Order of two Bloch levels at X in a rectangular lattice with plane group p2mm

A particle in the infinite continuum has H = −∇² + V, with

V = 0.3 C₁ + 0.1 C₂ + 0.2 C₃
C₁ = cos y
C₂ = cos x
C₃ = cos x cos y

The coordinates are the phases bᵢ·r of the cell's reciprocal basis, so ∇² = ∂x² + 0.75∂y², with energies in units of ħ²b₁²/2m. Reciprocal vectors G = (h, j) have integer entries, and |G|² = h² + 0.75j².

At Bloch vector k = (1/2, 0), sector A is even under (x, y) → (−x, y) and (x, −y). Sector B is even under (x, −y), and odd under (−x, y). Bound their lowest levels, E_A and E_B, and Δ = E_B − E_A.

Bounds are rounded outwards (lower ones down, upper ones up). Percentages and bounds on Δ come from the printed numbers.

Term by term V ≥ −(0.3×1 + 0.1×1 + 0.2×1) = −0.6, and subdividing the cell proves V ≥ v = −0.401.

Sector A has symmetrized waves of kinetic energy 0.25, 1, 2.25, …, of which six are needed.

function | kinetic energy t | mean square
f₁ = cos(x/2) | 0.25 | 1/2
f₂ = cos(x/2) cos y | 1 | 1/4
f₃ = cos(3x/2) | 2.25 | 1/2
f₄ = cos(3x/2) cos y | 3 | 1/4
f₅ = cos(x/2) cos 2y | 3.25 | 1/4
f₆ = cos(3x/2) cos 2y | 5.25 | 1/4

C₁f₁ = f₂
C₂f₁ = (1/2) f₁ + (1/2) f₃
C₃f₁ = (1/2) f₂ + (1/2) f₄
Vf₁ = 0.05 f₁ + 0.4 f₂ + 0.05 f₃ + 0.1 f₄
C₁f₂ = (1/2) f₁ + (1/2) f₅
C₂f₂ = (1/2) f₂ + (1/2) f₄
C₃f₂ = (1/4) f₁ + (1/4) f₃ + (1/4) f₅ + (1/4) f₆
Vf₂ = 0.2 f₁ + 0.05 f₂ + 0.05 f₃ + 0.05 f₄ + 0.2 f₅ + 0.05 f₆

So f₁ has energy θ = 0.25 + 0.05 = 0.3, and squared couplings (after normalization) w₂ = 0.4²/2 = 0.08, w₃ = 0.05² = 0.0025 and w₄ = 0.1²/2 = 0.005. Orthogonal to f₁ and f₂, H ≥ t + v ≥ 2.25 − 0.401 = 1.849. So E = 0.202 is a lower bound if the Schur complement of H − E on f₁ and f₂ is nonnegative. Each other function lowers that by at most the product of its couplings over t + v − E, which leaves 1/2 × [[a, b], [b, c]], with
a = 0.098 − 0.0025/1.647 − 0.005/2.397 ≥ 0.0943
c = 0.424 − 0.0025/1.647 − 0.00125/2.397 − 0.02/2.647 − 0.00125/4.647 ≥ 0.4141
|b| = |0.2 − 0.0025/1.647 − 0.0025/2.397| ≤ 0.1975
As a > 0 and ac ≥ b², E_A ≥ 0.202. From above, f₁ + u f₂ has energy (0.3 + 0.4 u + 0.525 u²)/(1 + 0.5 u²), and u = −0.47 gives E_A ≤ 0.206.

Sector B starts at t = 0.25, 1, 2.25, …, of which six are needed.

function | t | mean square
g₁ = sin(x/2) | 0.25 | 1/2
g₂ = sin(x/2) cos y | 1 | 1/4
g₃ = sin(3x/2) | 2.25 | 1/2
g₄ = sin(3x/2) cos y | 3 | 1/4
g₅ = sin(x/2) cos 2y | 3.25 | 1/4
g₆ = sin(3x/2) cos 2y | 5.25 | 1/4

C₁g₁ = g₂
C₂g₁ = −(1/2) g₁ + (1/2) g₃
C₃g₁ = −(1/2) g₂ + (1/2) g₄
Vg₁ = −0.05 g₁ + 0.2 g₂ + 0.05 g₃ + 0.1 g₄
C₁g₂ = (1/2) g₁ + (1/2) g₅
C₂g₂ = −(1/2) g₂ + (1/2) g₄
C₃g₂ = −(1/4) g₁ + (1/4) g₃ − (1/4) g₅ + (1/4) g₆
Vg₂ = 0.1 g₁ − 0.05 g₂ + 0.05 g₃ + 0.05 g₄ + 0.1 g₅ + 0.05 g₆

Here θ = 0.25 − 0.05 = 0.2, and w₂ = 0.2²/2 = 0.02, w₃ = 0.05² = 0.0025 and w₄ = 0.1²/2 = 0.005. Keeping g₁ and g₂, with E = 0.1717 below 2.25 − 0.401:
a = 0.0283 − 0.0025/1.6773 − 0.005/2.4273 ≥ 0.02474
c = 0.38915 − 0.0025/1.6773 − 0.00125/2.4273 − 0.005/2.6773 − 0.00125/4.6773 ≥ 0.385
|b| = |0.1 − 0.0025/1.6773 − 0.0025/2.4273| ≤ 0.09748
As a > 0 and ac ≥ b², E_B ≥ 0.1717. From above, g₁ + u g₂ has energy (0.2 + 0.2 u + 0.475 u²)/(1 + 0.5 u²), and u = −0.26 gives E_B ≤ 0.1743.

So far −0.0343 ≤ Δ ≤ −0.0277, which already puts B lower. Now let P project on a sector's n functions of least kinetic energy, listed above or not. Ritz's upper bound ignores the rest. Schur's lower bound keeps the couplings to them, but lowers V to −0.401 among them. Aronszajn's lowers W = V + 0.401 ≥ 0 to WP(PWP)⁻¹PW, and also bounds the second level, which Temple's inequality needs.

sector | n | Ritz (upper) | Schur | Aronszajn | Temple | (upper − best lower)/splitting | time
A | 1 | 0.30 | 0.12 | 0.16 | 0.15 | 460% | 4 ms
A | 3 | 0.2050 | 0.2024 | 0.2025 | 0.1977 | 8.2% | 3 ms
A | 7 | 0.2027335 | 0.2027297 | 0.2027298 | 0.2027074 | 0.012% | 3 ms
A | 16 | 0.20273004 | 0.20273003 | 0.20273003 | 0.20273003 | 3.3×10⁻⁵% | 4 ms
B | 1 | 0.200 | 0.151 | 0.157 | 0.144 | 141% | 3 ms
B | 3 | 0.1736 | 0.1720 | 0.1721 | 0.1689 | 4.9% | 3 ms
B | 7 | 0.17227510 | 0.17227427 | 0.17227428 | 0.17226809 | 0.0027% | 3 ms
B | 16 | 0.17227434 | 0.17227432 | 0.17227432 | 0.17227432 | 6.6×10⁻⁵% | 4 ms

Hence −0.03045572 ≤ Δ ≤ −0.03045569, and B is lower. Among all the levels at this k (uncertified), E_A is band 2 and E_B is band 1.

First-order perturbation theory gives Δ = −0.1. Second order gives 0.3 − 0.08/0.75 − 0.0025/2 − 0.005/2.75 ≈ 0.19027 for A, which is provably too low, by about 41% of |Δ|. For B it gives 0.2 − 0.02/0.75 − 0.0025/2 − 0.005/2.75 ≈ 0.17027, which is provably too low, by about 6.6% of |Δ|.

Against E_A ≈ 0.202730033 (from a more precise calculation), at n = 7 the Ritz value, 0.202733410, is 0.000003377 too high and the Schur bound, 0.202729790, is 0.000000243 too low. The omitted part of the state has mean kinetic energy 7.2 and mean potential 0.06 (uncertified), where the bound assumes −0.401. Giving every omitted function the least of their kinetic energies, 7, makes the Schur bound 0.202729675, which multiplies its error by 1.5. Using the floor −0.6 instead makes the Schur bound 0.202729677, which multiplies its error by 1.5.